Order of two Bloch levels at X in a face-centred cubic lattice with space group F4̄3m

A particle in the infinite continuum has H = −∇² + V, with

V = −0.6 C₁ + 0.6 C₂ + 0.2 C₃
C₁ = cos x cos y cos z
C₂ = sin x sin y sin z
C₃ = cos 2x + cos 2y + cos 2z

Lengths are in units of a/2π and energies of (2πħ/a)²/2m, for a cube of side a. Reciprocal vectors G = (h, j, l) have integer entries that are all even or all odd, and |G|² = h² + j² + l².

At Bloch vector k = (1, 0, 0), sector A is even under (x, y, z) → (x, −z, −y) and (−x, −y, z). Sector B is odd under (−x, −y, z) and (−x, −z, y). Bound their lowest levels, E_A and E_B, and Δ = E_B − E_A.

Bounds are rounded outwards (lower ones down, upper ones up). Percentages, and bounds on Δ for this V, come from the printed numbers.

Term by term V ≥ −(0.6×1 + 0.6×1 + 0.2×3) = −1.8, and subdividing the cell proves V ≥ v = −1.21.

Sector A has symmetrized waves of kinetic energy 1, 2, 5, …, of which nine are needed.

function | kinetic energy t | mean square
f₁ = cos x | 1 | 1/2
f₂ = cos y cos z | 2 | 1/4
f₃ = cos x cos 2y + cos x cos 2z | 5 | 1/2
f₄ = cos 2x cos y cos z | 6 | 1/8
f₅ = sin 2x sin y sin z | 6 | 1/8
f₆ = cos 3x | 9 | 1/2
f₇ = cos x cos 2y cos 2z | 9 | 1/8
f₈ = sin x sin 2y sin 2z | 9 | 1/8
f₉ = cos 3y cos z + cos y cos 3z | 10 | 1/2

C₁f₁ = (1/2) f₂ + (1/2) f₄
C₂f₁ = (1/2) f₅
C₃f₁ = (1/2) f₁ + f₃ + (1/2) f₆
Vf₁ = 0.1 f₁ − 0.3 f₂ + 0.2 f₃ − 0.3 f₄ + 0.3 f₅ + 0.1 f₆
C₁f₂ = (1/4) f₁ + (1/4) f₃ + (1/4) f₇
C₂f₂ = (1/4) f₈
C₃f₂ = f₂ + f₄ + (1/2) f₉
Vf₂ = −0.15 f₁ + 0.2 f₂ − 0.15 f₃ + 0.2 f₄ − 0.15 f₇ + 0.15 f₈ + 0.1 f₉

So f₁ has energy θ = 1 + 0.1 = 1.1, and squared couplings (after normalization) w₂ = 0.3²/2 = 0.045, w₃ = 0.2² = 0.04, w₄ = 0.3²/4 = 0.0225, w₅ = 0.3²/4 = 0.0225 and w₆ = 0.1² = 0.01. Orthogonal to f₁ and f₂, H ≥ t + v ≥ 5 − 1.21 = 3.79. So E = 1.039 is a lower bound if the Schur complement of H − E on f₁ and f₂ is nonnegative. Each other function lowers that by at most the product of its couplings over t + v − E, which leaves 1/2 × [[a, b], [b, c]], with
a = 0.061 − 0.04/2.751 − 0.045/3.751 − 0.01/6.751 ≥ 0.0329
c = 0.5805 − 0.0225/2.751 − 0.01/3.751 − 0.01125/6.751 − 0.01/7.751 ≥ 0.5666
|b| = |−0.15 + 0.03/2.751 + 0.015/3.751| ≤ 0.1351
As a > 0 and ac ≥ b², E_A ≥ 1.039. From above, f₁ + u f₂ has energy (1.1 − 0.3 u + 1.1 u²)/(1 + 0.5 u²), and u = 0.26 gives E_A ≤ 1.061.

Sector B starts at t = 1, 2, 5, …, of which nine are needed.

function | t | mean square
g₁ = sin x | 1 | 1/2
g₂ = sin y sin z | 2 | 1/4
g₃ = sin x cos 2y + sin x cos 2z | 5 | 1/2
g₄ = cos 2x sin y sin z | 6 | 1/8
g₅ = sin 2x cos y cos z | 6 | 1/8
g₆ = sin 3x | 9 | 1/2
g₇ = cos x sin 2y sin 2z | 9 | 1/8
g₈ = sin x cos 2y cos 2z | 9 | 1/8
g₉ = sin 3y sin z + sin y sin 3z | 10 | 1/2

C₁g₁ = (1/2) g₅
C₂g₁ = (1/2) g₂ − (1/2) g₄
C₃g₁ = −(1/2) g₁ + g₃ + (1/2) g₆
Vg₁ = −0.1 g₁ + 0.3 g₂ + 0.2 g₃ − 0.3 g₄ − 0.3 g₅ + 0.1 g₆
C₁g₂ = (1/4) g₇
C₂g₂ = (1/4) g₁ − (1/4) g₃ + (1/4) g₈
C₃g₂ = −g₂ + g₄ + (1/2) g₉
Vg₂ = 0.15 g₁ − 0.2 g₂ − 0.15 g₃ + 0.2 g₄ − 0.15 g₇ + 0.15 g₈ + 0.1 g₉

Here θ = 1 − 0.1 = 0.9, and w₂ = 0.3²/2 = 0.045, w₃ = 0.2² = 0.04, w₄ = 0.3²/4 = 0.0225, w₅ = 0.3²/4 = 0.0225 and w₆ = 0.1² = 0.01. Keeping g₁ and g₂, with E = 0.817 below 5 − 1.21:
a = 0.083 − 0.04/2.973 − 0.045/3.973 − 0.01/6.973 ≥ 0.0567
c = 0.4915 − 0.0225/2.973 − 0.01/3.973 − 0.01125/6.973 − 0.01/7.973 ≥ 0.4785
|b| = |0.15 + 0.03/2.973 + 0.015/3.973| ≤ 0.1639
As a > 0 and ac ≥ b², E_B ≥ 0.817. From above, g₁ + u g₂ has energy (0.9 + 0.3 u + 0.9 u²)/(1 + 0.5 u²), and u = −0.32 gives E_B ≤ 0.853.

So far −0.244 ≤ Δ ≤ −0.186, which already puts B lower. Now let P project on a sector's n functions of least kinetic energy, listed above or not. Ritz's upper bound ignores the rest. Schur's lower bound keeps the couplings to them, but lowers V to −1.21 among them. Aronszajn's lowers W = V + 1.21 ≥ 0 to WP(PWP)⁻¹PW, and also bounds the second level, which Temple's inequality needs.

sector | n | Ritz (upper) | Schur | Aronszajn | Temple | (upper − best lower)/splitting | time
A | 1 | 1.10 | 0.67 | 0.70 | −0.48 | 182% | 4 ms
A | 3 | 1.055 | 1.042 | 1.042 | 1.011 | 5.9% | 3 ms
A | 8 | 1.04524 | 1.04508 | 1.04508 | 1.04409 | 0.073% | 4 ms
A | 18 | 1.04510277 | 1.04510257 | 1.04510257 | 1.04509938 | 9.1×10⁻⁵% | 4 ms
B | 1 | 0.90 | 0.61 | 0.64 | 0.01 | 119% | 2 ms
B | 3 | 0.839 | 0.822 | 0.823 | 0.770 | 7.3% | 2 ms
B | 8 | 0.82606 | 0.82577 | 0.82578 | 0.82360 | 0.13% | 2 ms
B | 18 | 0.82580634 | 0.82580605 | 0.82580605 | 0.82580061 | 0.00013% | 3 ms

Hence −0.21929672 ≤ Δ ≤ −0.21929623, and B is lower. Among all the levels at this k (uncertified), E_A is band 2 and E_B is band 1.

First-order perturbation theory gives Δ = −0.2. Second order gives 1.1 − 0.045/1 − 0.04/4 − 0.045/5 − 0.01/8 ≈ 1.0348 for A, which is provably too low, by about 4.7% of |Δ|. For B it gives 0.9 − 0.045/1 − 0.04/4 − 0.045/5 − 0.01/8 ≈ 0.8348, which is provably too high, by about 4.1% of |Δ|.

With λV in place of V, second order predicts Δ ≈ −0.2 λ.

λ | predicted | certified Δ
−1 | 0.200 | [0.219, 0.220]
0.25 | −0.0500 | [−0.0504, −0.0503]
0.5 | −0.100 | [−0.103, −0.102]
1 | −0.200 | [−0.220, −0.219]
2 | −0.400 | [−0.522, −0.521]
4 | −0.800 | [−1.34, −1.33]